Two unequal rooms joined by two doors

The hard box 0 < x < 12, 0 < y < 9 has a thin hard wall at x = 8, open for 0 < y < 1 and 4 < y < 7. Bound the lowest levels of the continuum −∇².

Bounds, including those on the lowest level's shift, are rounded outwards (lower ones down, upper ones up). Gaps, percentages and the shift come from the printed numbers.

Without the wall, the first levels are 25π²/1296 = 0.1904 and 13π²/324 = 0.3960. With the doors shut, the first is 145π²/5184 = 0.27606. At energy E, the mode sin qy with q = mπ/9 has κ = √(q² − E), and with unit value at the wall and zero at both ends, its slope drops there by D = κ(coth 8κ + coth 4κ).

Weinstein's method lowers the levels by relaxing ψ = 0 on the wall to the single condition ∫gψ dy = 0. Take g = 2 on (1.25, 3.75), 12 on (3.75, 4), 10 on (7, 7.25) and 1 on (7.25, 9), so that G = ∫g sin qy dy = [2 cos(5q/4) + 10 cos(15q/4) − 12 cos(4q) + 10 cos(7q) − 9 cos(29q/4) − cos(9q)]/q. At E = 0.258:

m | κ | D | G | G²/D ≤
1 | 0.36899i | −1.887 | 8.6773 | −39.90
2 | 0.47894 | 0.9796 | 2.234 | 5.10
3 | 0.9158 | 1.833 | 2.977 | 4.84
4 | 1.3006 | 2.601 | −5.760 | 12.76
5 | 1.670 | 3.340 | 0.430 | 0.06
6 | 2.032 | 4.064 | 2.894 | 2.07
7 | 2.390 | 4.780 | −2.012 | 0.85
8 | 2.746 | 5.492 | −1.384 | 0.35
9 | 3.1003 | 6.201 | −2.858 | 1.32
10 | 3.4535 | 6.907 | 1.057 | 0.17

The later terms add at most 11.29, for a total of at most −1.09. A negative total means that the constraint removes the one level below E, so λ₁ ≥ 0.258. From above, let ψ solve −∇²ψ = Eψ in each room. Across the doors it is piecewise linear, with 0 at the ends and 0 at 0.5, 5 at 4.5, 6 at 5.5 and 4 at 6.5. Its transform is F = [−10 sin(4q) + 9 sin(9q/2) + 3 sin(11q/2) + 6 sin(13q/2) − 8 sin(7q)]/q². At E = 0.262:

m | κ | D | F | F²D ≤
1 | 0.37437i | −2.5073 | 11.6947 | −342.9
2 | 0.47475 | 0.9717 | −6.933 | 46.8
3 | 0.9136 | 1.828 | −5.260 | 50.6
4 | 1.299 | 2.598 | 7.269 | 137.3
5 | 1.6686 | 3.337 | −0.279 | 0.3
6 | 2.031 | 4.062 | −2.961 | 35.7
7 | 2.389 | 4.778 | 0.595 | 1.7
8 | 2.745 | 5.490 | 0.240 | 0.4
9 | 3.0996 | 6.199 | 1.216 | 9.2
10 | 3.453 | 6.906 | −0.619 | 2.7

The later terms add at most 49.2, for a total of at most −9. This has the sign of ∫|∇ψ|² − Eψ², so λ₁ ≤ 0.262. With several functions of each kind the sums become matrices, whose negative eigenvalues count the levels. The first row below starts afresh, with a constant g on each piece of wall and a single hat function in each door, and later rows subdivide these, most finely near the wall's tips. Levels that the first row already fixes to within 0.05% are left out.

functions g, ψ | λ₁ | λ₂ | λ₃ | λ₅ | λ₁'s gap/shift | time
2, 2 | 0.251 to 0.265 | 0.501 to 0.595 | 0.6435 to 0.6497 | 1.004 to 1.051 | 88% | 0.1 s
10, 7 | 0.2594 to 0.2610 | 0.554 to 0.566 | 0.6450 to 0.6459 | 1.026 to 1.032 | 10% | 0.2 s
19, 16 | 0.25997 to 0.26036 | 0.5584 to 0.5613 | 0.6452 to 0.6455 | 1.028 to 1.030 | 2.5% | 0.3 s
38, 35 | 0.260143 to 0.260176 | 0.5596 to 0.5599 | 0.6453 to 0.6454 | 1.028 to 1.029 | 0.21% | 0.7 s

The shift of λ₁ from the shut room is 0.01588 to 0.01592, and the table divides by the first. That is 19% of what removing the wall would give, with 44% of it open.